Jaynes–Cummings–Hubbard model on the chain at filling 1

Each site of the infinite chain holds any number of photons a, and one two-level atom with lowering operator σ, so that n = a†a + σ†σ counts excitations. A site has 2 neighbours.
H = −Σ_⟨ij⟩ K_ij + Σ u_i, with K_ij = a_i†a_j + h.c. and u = 4σ†σ − 8(a†σ + σ†a).
Bound e, the lowest energy per site at mean density ⟨n⟩ = 1.

Bounds and percentage ranges are rounded outwards (lower ends down, upper ends up). Gaps and other percentages come from the printed numbers.

Anderson's bound writes H as a sum of overlapping cluster Hamiltonians h, each at least its lowest level. A chemical potential handles the density: replacing u by v = u + 6n shifts e by 6. Each h conserves N = Σ n, so small N can be diagonalized (levels at or near the minimum are rounded down, to certified floors). For the tail of large N, h is bounded by a sum of one-site floors, since ±K_ij ≤ n_i + n_j, and a tangent to the lower polariton, 2 − √(4 + 64n), gives u ≥ −25/6 − (8/3)n.
A bond has h = −K₁₂ + ½(v₁ + v₂). On |σ, σ⟩, |a, σ⟩, |a, a⟩, |aσ, 0⟩, |a², 0⟩ (symmetrized) it is [10, −4√2, 0, 0, 0; −4√2, 8, −4√2, −1, 0; 0, −4√2, 6, 0, −2; 0, −1, 0, 8, −4√2; 0, 0, −2, −4√2, 6]. For N = 0…4 the lowest levels are 0, −0.772, −1.1079, −0.881, −0.381. For whole n the floor is (2/3)n − 25/12 ≥ 0.65n − 25/12 on each end, so h ≥ 0.65N − 25/6, which is at least −0.9167 from N = 5 on. So e ≥ −6 − 1.1079 ≥ −7.108.

For the star of bonds around a site, let h be 0.61u + 3.65n at the centre, plus the mean of 0.39u + 2.68n − K over its 2 neighbours. For N = 0…6 the lowest levels are 0, −0.505, −0.674, −0.6757, −0.484, −0.172, 0.221, and none is below 0.676 from there to N = 10. For whole n the floor is (307/300)n − 61/24 ≥ 0.32n − 61/24 on the centre and 0.32n − 0.8125 ≥ 0.32n − 0.8125 on each of 2 tips, so h ≥ 0.32N − 25/6, which is at least −0.6467 from N = 11 on. The stars add up to H with u replaced by u + 6.33n, so e ≥ −6.33 − 0.6757 ≥ −7.006.

Trial states bound e from above. The best Gutzwiller product of one-site states that was found has probabilities P(0), P(1), … ≈ 0.220, 0.584, 0.172, 0.022, 0.002, <0.001, … with |⟨a⟩| = 0.80 and |⟨σ⟩| = 0.40. From its unrounded amplitudes, on-site energy −5.5429 and hopping −1.2889 give e ≤ −6.831. Products of clusters of 2 sites, holding 1/2 of the bonds, give −6.856. Matrix-product states of bond dimension 2, 4, 8 and 12 give −6.895, −6.910, −6.912 and −6.912.

In the table, a cluster's bonds first have equal weights within a class, each with its share of its ends. Then each u, n and bond gets its own weight. The chemical potential is optimized for every entry. Sectors up to the listed N are certified one by one, on symmetric states, which hold the lowest level by Perron–Frobenius. An asterisk means that the tail's floor is reached, so a higher N could do better. Gaps from the reweighted bounds to −6.912 are relative to T = 1.26, the size of the hopping energy in the matrix-product state.
clusters | sites | N ≤ | states in the largest sector | e ≥ (equal) | e ≥ (reweighted) | gap | seconds
bonds | 2 | 18 | 37 | −7.108 | −7.108 | 16% | 0.06
stars | 3 | 10 | 211 | −7.011 | −7.006 | 7.5% | 0.4
4 consecutive sites | 4 | 21 | 12404 | −6.977 | −6.967* | 4.4% | 5
5 consecutive sites | 5 | 19 | 88266 | −6.961 | −6.953* | 3.3% | 37

For the 5 consecutive sites, leaving the weights of n, of u or of the bonds unoptimized gives −6.959, −6.960 or −6.958. With all weights free, also making equivalent sites agree on every P(n) up to n = 4 gives −6.947. Thus −6.947 ≤ e ≤ −6.912, and the Gutzwiller bound is too high by 6.4% to 9.3% of T.

With the hopping scaled by s, using reweighted stars:
s | e ≥ | Gutzwiller e ≤
1/4 | −6.295 | −6.246
1/2 | −6.453 | −6.299
3/4 | −6.702 | −6.529
5/4 | −7.340 | −7.167
3/2 | −7.693 | −7.523
2 | −8.434 | −8.272
As e is concave in s, the true hopping energy at s = 1 is at least (−8.434 + 6.912)/1 = −1.522 and at most (−6.912 + 6.453)/0.5 = −0.918.